A ±J spin glass on the square lattice, repeating every 24 sites

The infinite square lattice consists of the integer points (x, y), with metric R² = x² + y². Spins σ = ±1 have H = −Σ J σσ′, with bonds on the pairs at R² = 1. The couplings have periods (6,0) and (0,4). Counting x from 0 along each row, the rows y = 0 to 3 of a cell are abcdef, ghijkl, mnopqr, stuvwx. Two letters name a bond, which may cross into the next cell. Unless listed, J = 1.

Sample 1: J = −1 on bc, ci, de, dj, io, kq, lr, ms, op, pq, rx, sx, tu, wx.
Sample 2: J = −1 on af, as, ci, dj, dv, ef, ew, gl, kl, mn, ms, no, pq, rx, tu, uv, wx.
Sample 3: J = −1 on ab, bt, ci, cu, ef, fx, gm, jp, mn, no, sx.
Sample 4: J = −1 on ab, bc, nt, op, pq, rx, st.

Bound each sample's ground-state energy per cell, E₀, over all configurations of the infinite lattice.

Per cell, E = −S + 2W, where S is the sum of the strengths |J|, and W is that sum over the broken (positive) terms. A loop with a negative product of J is frustrated: it must break a bond. If such loops are weighted so that those through each term add to at most its strength, their total weight is at most W. Those tried here repeat no letter, and loops must close in the infinite lattice.

Sample 1 has S = 48. Its shortest candidates have 4 terms (afxs, dewv, efxw, glrm, hion, mnts, mrxs, nout, opvu, pqwv), and the best weights give W ≥ 6.
The certificate puts weight 1 on afxs, dewv, glrm, hion, mnts, opvu. So E₀ ≥ −48 + 2·6 = −36.
Setting σ = +1 only on c, d, o, q, r, s, u, v, w breaks as, ew, mr, no, pv, st, so W = 6 and E₀ = −36. A ground state can break terms with spare strength only at zero density, and here these are ab, ag, bc, bh, bt, cd, ci, cu, dj, ef, ek, fl, gh, ij, jk, jp, kl, kq, pq, qr, qw, rx, tu, wx.

Sample 2 has S = 48. Its shortest candidates have 4 terms (abts, bcih, bcut, dekj, efxw, ghnm, glrm, hion, jkqp, klrq, opvu, pqwv), and the best weights give W ≥ 7.
The certificate puts weight 1 on abts, bcih, dekj, efxw, ghnm, klrq, pqwv. So E₀ ≥ −48 + 2·7 = −34.
Setting σ = −1 only on f, i, j, l, m, o, p, r, u, and reversing all spins with each step of (0,4), breaks bt, gm, hi, jk, pv, qr, wx, so W = 7 and E₀ = −34. Strength is spare on af, ag, cd, cu, dv, fl, gl, ij, io, jp, mr, ms, no, nt, op, ou, rx, sx, tu, uv.

Sample 3 has S = 48. Its shortest candidates have 4 terms (abhg, bcih, cdji, cdvu, eflk, glrm, hion, ijpo, jkqp, mnts, mrxs, nout), and the best weights give W ≥ 7.
The certificate puts weight 1 on abhg, cdvu, eflk, glrm, hion, jkqp, mnts. So E₀ ≥ −48 + 2·7 = −34.
Setting σ = +1 only on b, c, f, m, and reversing all spins with each step of (6,0), breaks bh, cd, fl, gl, jp, ms, no, so W = 7 and E₀ = −34. Strength is spare on af, as, bc, bt, ci, de, dj, ew, fx, ij, op, ou, pv, qr, qw, rx, sx, tu, vw, wx.

Sample 4 has S = 48. Its shortest candidates have 4 terms (abhg, bcih, bcut, ijpo, jkqp, mrxs, nout, opvu, pqwv, qrxw), and the best weights give W ≥ 5.
The certificate puts weight 1 on bcih, ijpo, mrxs, nout, pqwv. So E₀ ≥ −48 + 2·5 = −38.
Setting σ = +1 only on b, t breaks bh, op, pq, rx, tu, so W = 5 and E₀ = −38.

All this took 0.3 s, with the cell's loops already listed.